Local energies of the spin-1 Heisenberg chain with a field along z

Each site n ∈ ℤ has a spin Sₙ of length 1 (ħ = 1), and

H = Σₙ [Sₙ·Sₙ₊₁ − 3 Sᶻₙ].

Bound the ground-state energy per site, e, by Barta's inequality with Jastrow functions.

Bounds are rounded outwards (lower ones down, upper ones and ⟨H⟩ up), but a fraction's decimal after ≈ is rounded to the nearest. Gaps come from the printed bounds.

Turning S₁, S₃, … by π about z leaves no positive off-diagonal element. The ground state is then nonnegative, so for any ψ > 0, e is an average of the local energy Hψ/ψ per site over configurations, and at least its minimum. For spins of length s and z component m, put ψ = φ Π √binomial(2s, s + m). A step from m to m ± 1 then contributes s ∓ m in place of a square root. In patterns, +, 0 and − are m = 1, 0 and −1.

For φ = 1 the local energy is −2 on the repeated pattern +, −1 on 0, 4 on −, −2.5 on +0, −3 on +−, −8/3 on ++− and −2.75 on +0+−, and a search of all patterns finds nothing lower than −3.

For φ = Πₙ u^((Sᶻₙ)²), lowering Sᶻₙ and raising Sᶻₙ₊₁ multiplies φ by u^(−2Sᶻₙ + 2Sᶻₙ₊₁ + 2) (with the values before the move).

pattern | local energy | at u = 3/2
+ | −2 | −2.0000
0 | −u² | −2.2500
− | 4 | 4.0000
+0 | −2.5 | −2.5000
+− | −1 − 2u⁻² | −1.8889
+00 | −5/3 − (1/3)u² | −2.4167
+000 | −1.25 − 0.5u² | −2.3750

Each piece of the local energy depends on at most two consecutive spins, so a configuration is a path through overlapping words, and the lowest is a cycle. The table shows a few, including the lowest from a search of them all, the pattern +0, so e ≥ −2.5. In units of 1/36, the pieces that depend on a word's last spin and on none later add up to −72 on ++, −36 on +0, 40 on +−, −144 on 0+, −81 on 00, 72 on 0−, −176 on −+, −36 on −0, 144 on −−. With V equal to 0 on +, −54 on 0, −86 on −, adding V(word without its first spin) − V(word without its last) brings each to −90 or more.

For φ = Πₙ u^(SᶻₙSᶻₙ₊₁), lowering Sᶻₙ and raising Sᶻₙ₊₁ multiplies φ by u^(−Sᶻₙ₋₁ + Sᶻₙ − Sᶻₙ₊₁ + Sᶻₙ₊₂ − 1).

pattern | local energy | at u = 3/4
+ | −2 | −2.0000
0 | −u⁻¹ | −1.3333
− | 4 | 4.0000
+0 | −1.5 − u | −2.2500
++0 | −7/3 | −2.3333
++− | −4/3 − (4/3)u | −2.3333

With words of four spins, the search finds no cycle below the pattern ++0, so e ≥ −7/3 ≈ −2.3333.

For φ = Πₙ u^((Sᶻₙ)²) v^(SᶻₙSᶻₙ₊₁) w^(SᶻₙSᶻₙ₊₂), lowering Sᶻₙ and raising Sᶻₙ₊₁ multiplies φ by u^(−2Sᶻₙ + 2Sᶻₙ₊₁ + 2) v^(−Sᶻₙ₋₁ + Sᶻₙ − Sᶻₙ₊₁ + Sᶻₙ₊₂ − 1) w^(−Sᶻₙ₋₂ + Sᶻₙ₋₁ − Sᶻₙ₊₂ + Sᶻₙ₊₃).

pattern | local energy | at u = 8/9, v = 3/5, w = 9/10
+ | −2 | −2.0000
0 | −u²v⁻¹ | −1.3169
− | 4 | 4.0000
+0 | −1.5 − vw⁻² | −2.2407
++0 | −5/3 − (2/3)w | −2.2667
+++− | −1.5 − u⁻²v | −2.2594
+++00 | −1.4 − 0.4v⁻¹w − 0.2u²v⁻¹ | −2.2634
++0+0 | −2 − 0.4vw⁻¹ | −2.2667

With words of six spins, the search finds no cycle below the pattern ++0, so e ≥ −34/15 ≈ −2.2667.

A matrix-product state of bond dimension 32 gives e ≤ −2.226. Each row below optimizes one factor for every product of z components of its type, but for the conserved total, whose factor affects only ⟨H⟩ and is tuned for that. The factors printed above were simplified, so a row of the same type can do better. A gap is the distance to −2.226 as a fraction of |e| ≈ 2.226.

products | factors | e ≥ | gap | some lowest patterns | ⟨H⟩ in ψ | time without ⟨H⟩
one site | 1 | −2.5 | 12% | +0, +− | −2.120 | 0.01 s
pairs, distance ≤ 1 | 2 | −7/3 | 4.8% | +0, ++0, ++− | −2.155 | 0.01 s
pairs, distance ≤ 2 | 3 | −2.266 | 1.8% | ++0, +++−, +++00 | −2.194 | 0.01 s
pairs, distance ≤ 3 | 4 | −2.260 | 1.5% | ++0, ++++−, +++00 | −2.205 | 0.03 s
pairs, distance ≤ 4 | 5 | −2.253 | 1.2% | ++0, +++0+0, ++++0−0 | not computed | 0.4 s
degree ≤ 4, distance ≤ 2 | 13 | −2.266 | 1.8% | ++0, +++−, +++00 | −2.182 | 0.07 s
degree ≤ 4, distance ≤ 3 | 26 | −2.260 | 1.5% | ++++−, +++00, ++0+0 | −2.195 | 0.2 s

So local energies and that state give −2.253 ≤ e ≤ −2.226. The lower bound comes from the optimized factors of the row “pairs, distance ≤ 4”, by a separate certificate that is not printed. For comparison, locally translation-invariant density matrices on five spins give e ≥ −2.260 (0.3 s), a gap of 0.034, which is 1.3 times wider than the 0.027 of local energies.